Temple's bound with a proved gap for a 14-site piece of the square lattice in the Hubbard model

The sites, with one orbital each, lie on a square grid:

 1   2   3   4   5
     6   7   8   9  10  11
                12  13  14

The 18 nearest-neighbour bonds are 1–2–3–4–5, 6–7–8–9–10–11, 12–13–14, 2–6, 3–7, 4–8, 5–9, 9–12, 10–13 and 11–14. The Hamiltonian is H = −t Σ hᵢⱼ + Σ εᵢnᵢ + U Σ nᵢ↑nᵢ↓, where hᵢⱼ = Σσ (c†ᵢσ cⱼσ + h.c.) hops along a bond. Here t = 1 and U = 6, so energies are in units of t. The site energy εᵢ is 2 on site 13, and 0 elsewhere.

With four electrons and total spin 0, this finite lattice model has 3,185 multiplets, with energies E₀ ≤ E₁ ≤ …. We bound E₀ from both sides, using only products of the Hamiltonian with vectors.

Bounds are rounded outwards: lower ones (including Temple's ρ) down, and upper ones (the mean energies) up. Differences and percentages come from the printed numbers.

Temple's inequality says that a state with mean energy m and variance σ² gives E₀ ≥ m − σ²/(ρ − m), provided that m < ρ ≤ E₁. It follows from ⟨(H − E₀)(H − ρ)⟩ ≥ 0. A Ritz value for E₁ is an upper bound, so it can't serve as ρ. But the repulsion is positive, so no level Eⱼ falls as U grows, and at U = 0 all are known. The one-electron levels are −2.7544, −2.1864, −1.5811, −0.9372, −0.7777, −0.2073, 0 (twice), 0.7647, 0.9149, 1, 1.8263, 2.6381 and 3.3000. Listing their occupations from the lowest up, the free singlets begin:

level | occupations | energy
E₀ | 22 | −9.8816
E₁ | 211 | −9.2763
E₂ | 121 | −8.7083
E₃ | 202 | −8.6710
E₄ | 2101 | −8.6324
E₅ | 21001 | −8.4729

The free E₁ gives ρ = −9.277, but at U = 6 the best trial state has m = −8.879816, which is above it. So start from E₅ ≥ −8.473 and raise U in steps, with the start and the steps planned from the numerical low spectrum up to the final U. Eⱼ ≥ x means that at most j levels lie below x, so finding i of them in a window under x leaves at most j − i below the window, there and at all larger U. Residuals verify each value to 10⁻⁴ (0.04 s in all, without the planning).

U | known | eigenvalues found below that | conclusion
0.4 | E₅ ≥ −8.473 | −8.4764, −8.5445, −8.5861 | E₂ ≥ −8.587
2.6 | E₂ ≥ −8.587 | −8.6020 | E₁ ≥ −8.603

So ρ = −8.603 is valid at U = 6, whereas such a chain from E₃ or E₄ is estimated to end near −8.70. The trial states are Lanczos vectors grown from the free ground singlet, which has Σ⟨nᵢ↑nᵢ↓⟩ = 0.001 + 0.032 + 0.051 + 0.022 + 2×0.009 + 0.016 + 0.039 + 0.028 + 0.088 + 0.045 + 0.011 + 0.003 + 0.004 = 0.358, and so m ≈ −9.8816 + 6×0.358. The tridiagonal matrix begins with −7.73, 1.99, 6.41, 4.48, 3.64 on its diagonal and 3.19, 4.02, 8.24, 5.20 beside it. Lehmann's bound is Temple's for the vector of the same Krylov space that makes it highest. Widths are shares of the 1.15 that m gains in all.

Lanczos steps | m ≥ E₀ | σ² | ρ − m | Temple | width | Lehmann | width
0 | −7.733 | 10.2 | −0.870 | no bound | – | no bound | –
1 | −8.6866 | 1.33 | 0.0836 | −24.6 | 1384% | −23.9 | 1323%
2 | −8.7819 | 0.461 | 0.1789 | −11.36 | 224% | −10.73 | 169%
3 | −8.836 | 0.170 | 0.233 | −9.57 | 64% | −9.33 | 43%
4 | −8.854 | 0.104 | 0.251 | −9.27 | 36% | −9.07 | 19%
6 | −8.8717 | 0.0315 | 0.2687 | −8.99 | 10% | −8.927 | 4.8%
8 | −8.8776 | 0.00753 | 0.2746 | −8.906 | 2.5% | −8.891 | 1.2%
10 | −8.87916 | 0.00276 | 0.27616 | −8.8892 | 0.87% | −8.8831 | 0.34%
12 | −8.87958 | 0.000843 | 0.27658 | −8.8827 | 0.27% | −8.8809 | 0.11%
15 | −8.879778 | 0.000168 | 0.276778 | −8.88039 | 0.053% | −8.88000 | 0.019%
20 | −8.879816 | 0.0000046 | 0.276816 | −8.879833 | 0.0015% | −8.879825 | 0.00078%

Taking E₀ ≈ −8.879816, after six steps the upper bound is off by 0.0081 and Temple's by 0.11. The inequality allows the admixed states to sit at ρ, 0.277 above E₀, while their typical excitation energy σ²/(m − E₀) is 0.0315/0.0081 ≈ 3.9. The numerical E₁ ≈ −8.216 in place of ρ would narrow Temple's last bracket by a factor of 2.40. Temple's last bound is −8.879833, and Lehmann's best gives −8.879825 ≤ E₀ ≤ −8.879816. This singlet is nondegenerate, with the next at least 0.276816 higher.